Casimir bounds for a Heisenberg magnet on an infinite chain with third-neighbour bonds

Site i has spin sᵢ and spin vector Sᵢ (ħ = 1). H is the sum of h over all shifts of the site numbers. Enclose the ground-state energy per site, e₀, for
  (a) h = S₁·S₂ + S₁·S₄, with all spins 1
  (b) h = S₁·S₂ + 2S₁·S₄, with all spins 5/2
  (c) h = S₁·S₂ + S₁·S₄, with all spins 2
  (d) h = 3S₁·S₂ + 5S₁·S₄, with all spins 1

(a) Giving each term its own lowest eigenvalue, e₀ ≥ −4. Larger blocks can do better, and the addition of angular momenta solves some of them. Translates of a term count as the same term.

If the spins of two groups of sites add up to p ≥ q, the scalar product of their spin vectors is at least −q(p + 1). Allowing stars (a site with some of its neighbours), write h as the sum of the left sides in
  (1/2)S₄·(S₁ + S₃ + S₅ + S₇) ≥ −(1/2)·1·5 = −5/2
The shared terms add up: (1/2)·2 = 1 for S₁·S₄, S₁·S₂. So e₀ ≥ −5/2 = −2.5. Allowing bipartite blocks (two groups with every bond between them) gains nothing.

For an upper bound, take the state, repeated every two sites, with
  S₁ᶻ = −1, S₂ᶻ = 1
A bond between separate factors of the state gives ⟨Sᵢᶻ⟩⟨Sⱼᶻ⟩. Two cells give e₀ ≤ [−1 − 1 − 1 − 1]/2 = −2.

Hence −2.5 ≤ e₀ ≤ −2, a gap of 25% of the trial energy's depth below the spectrum's mean (at 0). A ring of 8 sites gives −2.500 (uncertified).

(b) Term by term, e₀ ≥ −105/4.

Allowing stars, write h as the sum of the left sides in
  (1/2)S₄·(S₁ + S₇) ≥ −(1/2)·(5/2)·6 = −15/2
  (1/2)S₄·(S₁ + S₃ + S₅ + S₇) ≥ −(1/2)·(5/2)·11 = −55/4
Here (1/2)·2 + (1/2)·2 = 2 for S₁·S₄; (1/2)·2 = 1 for S₁·S₂. So e₀ ≥ −85/4 = −21.25. Allowing bipartite blocks gains nothing.

For an upper bound, take the state, repeated every two sites, with
  S₁ᶻ = −5/2, S₂ᶻ = 5/2
Two cells give e₀ ≤ [(−5/2)·(5/2) + 2·(−5/2)·(5/2) + (5/2)·(−5/2) + 2·(5/2)·(−5/2)]/2 = −75/4 = −18.75.

Hence −21.25 ≤ e₀ ≤ −18.75, a gap of 13% of the trial energy's depth below the spectrum's mean (at 0).

(c) Term by term, e₀ ≥ −12.

Allowing stars, write h as the sum of the left sides in
  (1/2)S₄·(S₁ + S₃ + S₅ + S₇) ≥ −(1/2)·2·9 = −9
Here (1/2)·2 = 1 for S₁·S₄, S₁·S₂. So e₀ ≥ −9. Allowing bipartite blocks gains nothing.

For an upper bound, take the state, repeated every two sites, with
  S₁ᶻ = −2, S₂ᶻ = 2
Two cells give e₀ ≤ [(−2)·2 + (−2)·2 + 2·(−2) + 2·(−2)]/2 = −8.

Hence −9 ≤ e₀ ≤ −8, a gap of 13% of the trial energy's depth below the spectrum's mean (at 0).

(d) Term by term, e₀ ≥ −16.

Allowing stars, write h as the sum of the left sides in
  S₄·(S₁ + S₇) ≥ −1·3 = −3
  (3/2)S₄·(S₁ + S₃ + S₅ + S₇) ≥ −(3/2)·1·5 = −15/2
Here 1·2 + (3/2)·2 = 5 for S₁·S₄; (3/2)·2 = 3 for S₁·S₂. So e₀ ≥ −21/2 = −10.5. Allowing bipartite blocks gains nothing.

For an upper bound, take the state, repeated every two sites, with
  S₁ᶻ = −1, S₂ᶻ = 1
Two cells give e₀ ≤ [3·(−1) + 5·(−1) + 3·(−1) + 5·(−1)]/2 = −8.

Hence −10.5 ≤ e₀ ≤ −8, a gap of 31% of the trial energy's depth below the spectrum's mean (at 0). A ring of 8 sites gives −10.081.